XY network of seven spins with a mode that stretches two bonds

With Pauli matrices X, Y, Z, and no cut-off on the quanta, whose energy is the unit,
H = h + a†a + gV(a + a†), g = 0.2,
h = X₁ + X₂ + X₃ + X₄ + X₅ + X₆ + X₇ + X₁X₂ + Y₁Y₂ + X₂X₃ + Y₂Y₃ + X₂X₇ + Y₂Y₇ + X₃X₄ + Y₃Y₄ + X₃X₇ + Y₃Y₇ + X₄X₅ + Y₄Y₅ + X₄X₆ + Y₄Y₆,
V = X₂X₇ + Y₂Y₇ + X₄X₅ + Y₄Y₅.
Enclose the lowest energy E.

Bounds are rounded outwards (lower ones down, upper ones up). Gaps come from the printed numbers.

h has the lowest level −9.501. With |A|² = A†A, dropping |a + gV|² leaves h − 0.04V² ≥ −9.882, where
V² = 4 − 2(Z₂Z₇ + Z₄Z₅) + 2(X₂X₄X₅X₇ + X₂Y₄Y₅X₇ + Y₂X₄X₅Y₇ + Y₂Y₄Y₅Y₇).
The bound ignores the commutators
C = [h, V] = 2i(Y₂Z₇ + Z₂Y₇ + Y₄Z₅ + Z₄Y₅) + 2i(X₁Z₂Y₇ − Y₁Z₂X₇ − X₂Y₃Z₇ + Y₂X₃Z₇ + Z₂X₃Y₇ − Z₂Y₃X₇ + X₃Z₄Y₅ − Y₃Z₄X₅ − Z₄X₅Y₆ + Z₄Y₅X₆),
D = [V, C] = −4(X₂ + X₄ + X₅ + X₇) − 4(X₁X₂ + Y₁Y₂ + X₂X₃ + Y₂Y₃ + X₃X₄ + Y₃Y₄ + X₃X₇ + Y₃Y₇ + X₄X₆ + Y₄Y₆),
C†C = 56 + 8(X₁ + X₆) + 24X₃ + 8(X₁X₃ + Y₁Y₃ − Z₁Z₇ − Z₂Z₃ + Y₂Y₇ − Z₃Z₅ + X₃X₆ + Y₃Y₆ − Z₃Z₇ + X₄X₅ − Z₅Z₆) + 16X₂X₇ + 8(X₁X₂X₇ + Y₁X₂Y₇ + X₂Y₃Y₇ + Y₂Y₃X₇ + X₃X₄X₅ + Y₃X₄Y₅ + X₄X₅X₆ + X₄Y₅Y₆) + 16X₂X₃X₇ + 8(X₁X₂X₃X₇ + X₁Y₂Y₃X₇ + Y₁X₂X₃Y₇ + Y₁Y₂Y₃Y₇ + X₂Z₄X₅Z₇ + Y₂Y₄Z₅Z₇ + Z₂Y₄Z₅Y₇ + Z₂Z₄X₅X₇) + 16(Y₂Z₄Y₅Z₇ + Z₂Z₄Y₅Y₇) + 8(X₁Z₂Y₄Z₅Y₇ + X₁Z₂Z₄Y₅Y₇ − Y₁Z₂Y₄Z₅X₇ − Y₁Z₂Z₄Y₅X₇ − X₂Y₃Y₄Z₅Z₇ − X₂Y₃Z₄Y₅Z₇ + Y₂X₃Y₄Z₅Z₇ − Y₂Y₃Z₄X₅Z₇ + Z₂X₃Y₄Z₅Y₇ − Z₂Y₃Y₄Z₅X₇ − Z₂Y₃Z₄X₅Y₇ − Z₂Y₃Z₄Y₅X₇ − Y₂Z₄X₅Y₆Z₇ + Y₂Z₄Y₅X₆Z₇ − Z₂Z₄X₅Y₆Y₇ + Z₂Z₄Y₅X₆Y₇) + 16(Y₂X₃Z₄Y₅Z₇ + Z₂X₃Z₄Y₅Y₇) + 8(X₁Z₂X₃Z₄Y₅Y₇ − X₁Z₂Y₃Z₄X₅Y₇ − Y₁Z₂X₃Z₄Y₅X₇ + Y₁Z₂Y₃Z₄X₅X₇ − X₁Z₂Z₄X₅Y₆Y₇ + X₁Z₂Z₄Y₅X₆Y₇ + Y₁Z₂Z₄X₅Y₆X₇ − Y₁Z₂Z₄Y₅X₆X₇ + X₂Y₃Z₄X₅Y₆Z₇ − X₂Y₃Z₄Y₅X₆Z₇ − Y₂X₃Z₄X₅Y₆Z₇ + Y₂X₃Z₄Y₅X₆Z₇ − Z₂X₃Z₄X₅Y₆Y₇ + Z₂X₃Z₄Y₅X₆Y₇ + Z₂Y₃Z₄X₅Y₆X₇ − Z₂Y₃Z₄Y₅X₆X₇).

Eigenstates have ⟨[H, Va]⟩ = ⟨(C − V)a − gV²⟩ = 0. Adding cg times this and its adjoint turns the square into |a + g(1 − c)V − gcC|², and leaves h − g²[(1 + c²)V² − c(1 − c)D + c²C†C]. Its lowest level, a lower bound on E for any c, is at least −9.856 at c = 0.05, −9.843 at 0.1, −9.843 at 0.15, −9.855 at 0.2 and −9.880 at 0.25 (near the best of eleven values tried, 50 ms in all). For c = 0.15 the operator is
h − 0.0409V² + 0.0051D − 0.0009C†C.

The adiabatic bound works with the coordinate q = (a + a†)/2 instead. The zero-point energy of an oscillator of frequency κ gives a†a ≥ (1 − κ²)q² − (1 − κ)/2, and what is left can be minimized at each q. The lowest level of h + 0.4qV is concave in q, so it lies above its chords, and its slope is at most 1.6 in size. At q = −1, −0.8, …, 1 it is at least −8.639, −8.781, −8.94, −9.114, −9.302, −9.502, −9.712, −9.932, −10.159, −10.394, −10.635. With κ = 0.45 the worst piece is −9.454 − 1.175q + 0.7975q² − 0.275, at q ≈ 0.737, so E ≥ −10.162. A finer and wider grid gives −10.161 at κ = 0.45, and a coherent state at q = 0.6 gives E ≤ −9.798.

Ritz gives −9.743 with 1 quantum, −9.803 with 2 and −9.81711 with 4. From below, E ≥ x if every 128×128 pivot Fₙ = h + n − x − (n + 1)g²VFₙ₊₁⁻¹V is positive, where a completed square shows Fₙ ≥ n/2 for large n. With that and Ritz at 16 quanta, E is in [−9.8173510, −9.8173509] (0.2 s). Relative to the shift from h's level (≈ 0.316) the gaps are 20% (square), 8.1% (commutator) and 109% (adiabatic).

uncertified means | h | V² | D | C†C
lowest level at c = 0 | −9.48 | 9.99 | 16.23 | 36.93
at c = 0.15 | −9.48 | 10.12 | 15.99 | 37.00
Ritz state, with ⟨a†a⟩ ≈ 0.33 | −9.46 | 10.17 | 15.81 | 37.38

As g varies, with the lower bounds on the left:
g | square | commutator (c) | adiabatic (κ) | E | coherent state
0.05 | −9.525 | −9.522 (0.15) | −9.638 (0.88) | [−9.520, −9.519] | −9.518
0.1 | −9.593 | −9.582 (0.15) | −9.789 (0.75) | [−9.576, −9.575] | −9.569
0.15 | −9.711 | −9.687 (0.15) | −9.960 (0.6) | [−9.673, −9.672] | −9.660
0.2 | −9.882 | −9.843 (0.15) | −10.161 (0.45) | [−9.818, −9.817] | −9.798
0.3 | −10.409 | −10.333 (0.1) | −10.699 (0.25) | [−10.289, −10.288] | −10.262
0.4 | −11.227 | −11.121 (0.1) | −11.509 (0.15) | [−11.067, −11.066] | −11.038